The occupation of 3b₂g in tetrachloroethylene from density matrices under an energy cap

Tetrachloroethylene, C₂Cl₄, has the SMILES ClC(Cl)=C(Cl)Cl, whose order numbers its heavy atoms. It is held planar, with these (y, z) in Å and their images under y → −y and z → −z: Cl1 (−1.45, 1.57), C2 (0, 0.67). Ĥ is the Coulomb Hamiltonian of 8 electrons (72 more are frozen) in 8 orbitals: 7b₂u² 2au² 7b₃g² 3b₃u² of Hartree–Fock (RHF) in cc-pVDZ, and the lowest 4 of the 6 virtual combinations closest to the STO-3G space. Its rounded integrals define a finite-basis problem, not the continuum one. Energies are in mEh, with totals counted from E(RHF) = −1913.693 Eh. The Fock levels are 7b₂u −493, 2au −484, 7b₃g −450, 3b₃u −363, 3b₂g 201, 8b₂u 262, 9b₁u 267 and 10ag 294. Percentages are uncertified weights of vectors in excitations i → a of the RHF determinant (only the largest are listed).

ψ is the lowest of 252 ¹Ag states (in D₂h), and A is the occupation of 3b₂g, the number of electrons in that orbital. Operators are projected on these states. Enclose ⟨A⟩ in ψ by semidefinite programs over the 187 elements of the one- and two-electron density matrices, given the electron number N, the spin S and an upper bound U on the energy. Bounds are rounded outwards. Widths are taken from the printed bounds; other table entries, intermediate steps and diagnostics use unrounded values.

The one-electron matrix of A has the rounded eigenvalues 0 (×7), 1. Filling the unrounded ones from either end with 4 pairs gives A₋ = 0 ≤ A ≤ A₊ = 2. Every state has ⟨O†O⟩ ≥ 0 for O ~ aa (D), a†a† (Q) and a†a (G), and ⟨O†O + OO†⟩ ≥ 0 for aaa (T1) and a†aa (T2). For O ~ a†a that keep its spin and spatial symmetry, the eigenstate ψ also obeys 1 Brillouin equation ⟨[Ĥ, O]⟩ = 0 (B) and, being the lowest, stability, ⟨[O†, [Ĥ, O]]⟩ ≥ 0 (St). So ⟨A⟩ lies between the extremes of A over all density matrices that pass these tests and have ⟨Ĥ⟩ ≤ U; no gap is needed. With U = −12.26, from full CI, verified dual solutions give these intervals, whose widths are in units of 0.0306, the distance from RHF's 0 to the uncertified true 0.0306:
conditions | largest block | seconds | energy ≥ | ⟨A⟩ | width
D and occupations ≤ 2 | 9 | 0.10 | −1424 | [A₋, A₊] | 65
DQ | 9 | 0.18 | −18.2 | [0.002, 0.074] | 2.4
DQG | 10 | 0.28 | −12.67 | [0.020, 0.044] | 0.78
DQG + B | 10 | 0.28 | −12.67 | [0.020, 0.044] | 0.78
DQG + T1 + T2 | 68 | 3.9 | −12.280 | [0.0281, 0.0334] | 0.17
DQG + T1 + T2 + B | 68 | 3.9 | −12.280 | [0.0281, 0.0334] | 0.17

B removes under 3% of the DQG width. It cannot raise the energy bound, since the relaxed set is closed under orbital rotations. T1 and T2 take the distance from that bound to U from 0.41 to 0.02, for which a square-root law predicts a width of 0.024×√(0.02/0.41) ≈ 0.0053; it is 0.0053. Keeping occupations between 0 and 2, DQG + B gives [0.010, 0.063] without D, [0.016, 0.051] without Q and [0.002, 0.074] without G.

On states of this N and S, with the squares O†O sorted by O's spin, the DQG certificates read, with rounded multipliers, A − 0.020 ⪰ 0.0119(U − Ĥ) + squares, whose mean in ψ includes 36% from singlet G, 30% from singlet Q and 20% from singlet D; and 0.044 − A ⪰ 0.0175(U − Ĥ) + squares, whose mean in ψ includes 41% from singlet G, 24% from singlet Q and 20% from singlet D. DQG's extreme one-electron density matrices (uncertified) differ most in:
element | of A | at the minimum | in ψ | at the maximum
3b₂g | 1 | 0.020 | 0.031 | 0.044
3b₃u | 0 | 1.979 | 1.969 | 1.956
7b₂u–8b₂u | 0 | 0.002 | 0.002 | 0.002
10ag | 0 | 0.001 | 0.001 | 0.001
The minimum has a violated doublet T2 condition, led by a†(3b₃u) a(3b₃u) a(3b₂g). The maximum has a violated doublet T2 condition, led by a†(3b₃u) a(3b₃u) a(3b₂g).

Looser caps give these intervals, beside the extremes over genuine states under the same cap:
cap U | all ¹Ag states (uncertified) | DQG | DQG + B | DQG + B + St
none | – | [A₋, A₊] | [A₋, A₊] | [A₋, A₊]
0 (RHF) | [0.00, 0.13] | [A₋, 0.14] | [A₋, 0.14] | [A₋, 0.14]
−12.2 (CISD) | [0.0261, 0.0355] | [0.019, 0.045] | [0.019, 0.045] | [0.019, 0.045]
−12.26 (full CI) | [0.0295, 0.0318] | [0.020, 0.044] | [0.020, 0.044] | [0.020, 0.044]